The 1sσ level of NaLi¹³⁺ at R = 0.8 bohr

An electron in ℝ³ has H = −½Δ − 11/r_A − 3/r_B in atomic units, with A and B fixed 0.8 apart. In ξ = (r_A+r_B)/0.8 and η = (r_B−r_A)/0.8, 1sσ has axial angular momentum m = 0, no node in ξ and no node in η. We enclose the 1sσ eigenvalue E.

Bounds are rounded outwards (lower ones down, upper ones up). Gaps and percentages come from the printed numbers, unless stated otherwise.

At R = 0 the level is the 1s state of charge 14, at −98. At large R, 1sσ becomes A's n = 1 parabolic state with n₁ = 0, n₂ = 0, at −121/2. The multipole series −121/2 − 3/R estimates −64.2500, without proof.

With E = −(25/8)p², 2r_Ar_B(H−E) splits into
X = −∂(ξ²−1)∂ + p²(ξ²−1) − 11.2ξ on ξ > 1 and Y = −∂(1−η²)∂ + p²(1−η²) − 6.4η on |η| < 1.
Let α be X's lowest eigenvalue, and β Y's lowest. Both grow with p, and they cancel at the p of 1sσ. So any p and λ with α ≥ λ ≥ −β prove E ≥ −(25/8)p², and the reverse inequalities prove the reverse.

For a lower bound take p = 4.55 and λ = −2.35, and put ν = 11.2/2p = 16/13 and x = 9.1(ξ−1). Expand in Laguerre functions, f = e^(−x/2) Σ cₖLₖ(x). X is the diagonal 18.2(k+1/2) − ν(ν−1) − 11.2, plus D†D with D = x d/dx + x/2 − 3/13. D†D is a sum of squares that link neighbouring k. Dropping the squares that reach k ≥ 2 can only lower X + 2.35. It leaves a diagonal tail ≥ 36.3 and this form, exact in the proof and rounded here:
−0.03402c₀² + 18.17c₁² + (0.2308c₀ + c₁)².
Gaussian elimination, here and below on the exact form, gives the pivots 0.0192 (c₀), 16.4 (c₁). Each negative one counts an eigenvalue under λ, and with no negative pivot, α ≥ −2.35.

On series Σ (2l+1)uₗPₗ(η) of Legendre polynomials, Y − 2.35 has the form Σ [(2l+1)(l²+l−8.75)uₗ² + 6.4(l+1)(uₗ−uₗ₊₁)² + 20.7025(l+1)(l+2)(uₗ−uₗ₊₂)²/(2l+3)]. Dropping the squares that reach l ≥ 8 leaves a tail ≥ 63.25 and this symmetric 8×8 band matrix:
l | diagonal | to l+1 | to l+2 | pivot
0 | 11.45 | −6.4 | −13.80 | 11.5
1 | 23.79 | −12.8 | −24.84 | 20.2
2 | 67.54 | −19.2 | −35.49 | 30.1
3 | 138.4 | −25.6 | −46.01 | 42.3
4 | 250.8 | −32 | −56.46 | 65.3
5 | 417.0 | −38.4 | −66.89 | 159
6 | 571.9 | −44.8 | – | 401
7 | 820.4 | – | – | 765
With no negative pivot, β ≥ 2.35 and E ≥ −(25/8)(4.55)² ≥ −64.70.

For an upper bound keep every square, but set the coefficients with k ≥ 2 or l ≥ 8 to zero, which can only raise α and β. At p = 4.52, λ = −2.35 and ν = 140/113, X + 2.35 gives
−0.1060c₀² + 17.97c₁² + (0.2389c₀ + c₁)² + (−0.7611c₁)²,
which is about −0.049 at (c₀, c₁) = (1, 0), so α < −2.35. Y − 2.35 gives Σ [(2l+1)(l²+l−8.75)uₗ² + 6.4(l+1)(uₗ−uₗ₊₁)² + 20.4304(l+1)(l+2)(uₗ−uₗ₊₂)²/(2l+3)], which is about −142 at (u₀, u₁, u₂, u₃, u₄, u₅, u₆, u₇) = (100, 77, 47, 23, 10, 3, 1, 0). So β < 2.35 and E < −63.84.

Keeping N Laguerre and L Legendre terms, and tuning p, gives these bounds on E. The spreads are the distances between the two bounds on α, and on β, at the true p.
N | L | α spread | β spread | lower | upper | gap/(−E) | time
0 | 0 | – | – | −236 | none | – | 6 ms
2 | 2 | 9×10⁻⁵ | 13 | −198 | −42 | 243% | 7 ms
2 | 4 | 9×10⁻⁵ | 3 | −98.5 | −60.8 | 59% | 7 ms
2 | 6 | 9×10⁻⁵ | 0.2 | −65.5 | −64.1 | 2.2% | 6 ms
2 | 8 | 9×10⁻⁵ | 0.003 | −64.271 | −64.252 | 0.030% | 6 ms
2 | 10 | 9×10⁻⁵ | 1×10⁻⁵ | −64.25422 | −64.25353 | 0.0011% | 6 ms
3 | 12 | 6×10⁻⁷ | 3×10⁻⁸ | −64.2535921 | −64.2535876 | 7.0×10⁻⁶% | 8 ms
The first row, with no squares, solves 2p + 5.6/p − 31.36/p² = 17.6. With long cuts but one whole group of squares omitted, the bound is −161 without p²(1−η²) (151% too low), −69.7 without 6.4(1−η) (8.5% too low) and −64.61 without D†D (0.55% too low). The estimate −64.2500 was 0.0056% too high.

Uncertified, the eigenfunctions of X and Y for 1sσ have ⟨ξ⟩ = 1.113, ⟨ξ²⟩ = 1.251, ⟨η⟩ = 0.885 and ⟨η²⟩ = 0.797. So ⟨1/r_A⟩ = (5/2)(1.113 + 0.885)/(1.251 − 0.797) = 11.0, ⟨1/r_B⟩ = (5/2)(1.113 − 0.885)/(1.251 − 0.797) = 1.26. Their unrounded values give ⟨−½Δ⟩ = 60.5 and, by the virial theorem, dE/dR = 4.7.

Changing B's charge at R = 0.8, cuts that reach a gap of 0.01% before rounding give:
Z_B | p | N | L | E
0 | 4.4 | 1 | 9 | [−60.502, −60.499]
0.75 | 4.4 | 2 | 9 | [−61.440, −61.437]
1.5 | 4.5 | 2 | 9 | [−62.378, −62.375]
2.25 | 4.5 | 2 | 9 | [−63.317, −63.314]
3 | 4.5 | 2 | 9 | [−64.256, −64.253]
3.75 | 4.6 | 2 | 9 | [−65.196, −65.192]
4.5 | 4.6 | 2 | 9 | [−66.136, −66.132]
The lowest m = 0 level is concave in Z_B, with slope −⟨1/r_B⟩, so the chords beside 3 prove 1.24 ≤ ⟨1/r_B⟩ ≤ 1.26.